An electron in a layer with an electric field, a magnetic field and a Robin wall: Temple and Lehmann bounds

In effective atomic units, H = −½ d²/dz² − 10z + 2z² acts in the 1D continuum region 0 < z < 1, with ∂ψ/∂z = ψ at z = 0 and ψ = 0 at z = 1. The electric force is 10, towards the right wall. A magnetic field B = 2 lies in the plane of the walls, and the momentum along them centres its parabola at z = 0. Enclose E, the lowest level.

Bounds, including intermediate ones, are rounded outwards (lower ones down, upper ones up). Gaps and percentages come from the printed numbers.

If E < ρ ≤ E₂, the second level, then (H − E)(H − ρ) ≥ 0. That gives Temple's E ≥ ⟨H⟩ − variance/(ρ − ⟨H⟩) whenever ⟨H⟩ < ρ. Since −10z + 2z² ≥ −8, and the second level without it is at least 12.06, E₂ ≥ 4.060. Rounding down, take ρ = 4.

Put z = x and write ψ = f(x). On 0 < x < 1,
  Hf = [−f″ − (20x − 4x²)f]/2.
The measure is dx, and f needs f′(0) = f(0) and f(1) = 0. The first three basis functions are
  f₁ = 1 + x − 2x²,  Hf₁ = 2 − 10x − 8x² + 22x³ − 4x⁴
  f₂ = x² − x³,  Hf₂ = −1 + 3x − 10x³ + 12x⁴ − 2x⁵
  f₃ = x³ − x⁴,  Hf₃ = −3x + 6x² − 10x⁴ + 12x⁵ − 2x⁶
i, j | ⟨fᵢ, fⱼ⟩ | ⟨fᵢ, Hfⱼ⟩ | ⟨Hfᵢ, Hfⱼ⟩
1, 1 | 4/5 | −187/210 | 944/315
1, 2 | 1/15 | −31/210 | −47/630
2, 2 | 1/105 | 19/1260 | 1546/3465
1, 3 | 1/28 | −109/1260 | 163/693
2, 3 | 1/168 | 1/63 | 2423/4620
3, 3 | 1/252 | 53/2772 | 67643/90090

Alone, f₁ has ⟨H⟩ = −187/168 ≈ −1.1131 and variance 2.507. Subtracting 2.507/5.113 ≈ 0.4903 gives E ≥ −1.604.
The 2×2 secular equation 840ε² − 6156ε − 9319 = 0 has roots −1.2875 and 8.6162 (rounded up), so E ≤ −1.2875. Lehmann's vector, which maximizes the Temple bound, is near
  f = 2f₁ + f₂ = 2 + 2x − 3x² − x³,
  Hf = 3 − 17x − 16x² + 34x³ + 4x⁴ − 2x⁵,
with ⟨H⟩ = −5213/4380 ≈ −1.190 and variance 2.074. Subtracting 2.074/5.19 ≈ 0.400 gives E ≥ −1.590.
The 3×3 secular equation 19800ε³ − 756045ε² + 4191876ε + 6885958 = 0 has roots −1.3183, 8.5120 and 30.991 (rounded up), so E ≤ −1.3183. Lehmann's vector is near
  f = f₁ + 4f₂ − 3f₃ = 1 + x + 2x² − 7x³ + 3x⁴,
  Hf = −2 + 11x − 26x² − 18x³ + 74x⁴ − 44x⁵ + 6x⁶,
with ⟨H⟩ = −21067/16137 ≈ −1.3055 and variance 0.2695. Subtracting 0.2695/5.306 ≈ 0.0508 gives E ≥ −1.3563.

More polynomials close the gap, which is given relative to Δ = E₂ − E ≈ 9.55:
functions | Ritz upper | Temple with Ritz's vector | Lehmann lower | gap/Δ | seconds
1 | −1.11 | −1.61 | −1.61 | 0.052 | 0.001
2 | −1.28 | −1.79 | −1.59 | 0.032 | 0.002
3 | −1.318 | −1.391 | −1.357 | 0.0041 | 0.003
4 | −1.32214 | −1.32273 | −1.32251 | 3.9e-5 | 0.003
6 | −1.3221501 | −1.3221600 | −1.3221559 | 6.1e-7 | 0.005
8 | −1.322150247 | −1.322150288 | −1.322150266 | 2.0e-9 | 0.01

The lower bound that each floor gives, with three functions (the last is min Hψ/ψ for a polynomial with one node):
floor | ρ | Lehmann
potential's minimum | 4.06 | −1.3555
local energy | 8.23 | −1.3223
At ρ = 4, raising the lower bound from −1.357 to −1.322150266 closes 89% of the 3-function gap.

The lowest level of H + gz is concave in g, with slope ⟨z⟩. Local-energy bounds put it above −1.28054 at g = 0.1, above −1.36387 at g = −0.1 and below −1.32215 at g = 0. The two chords give 0.4161 ≤ ⟨z⟩ ≤ 0.4172.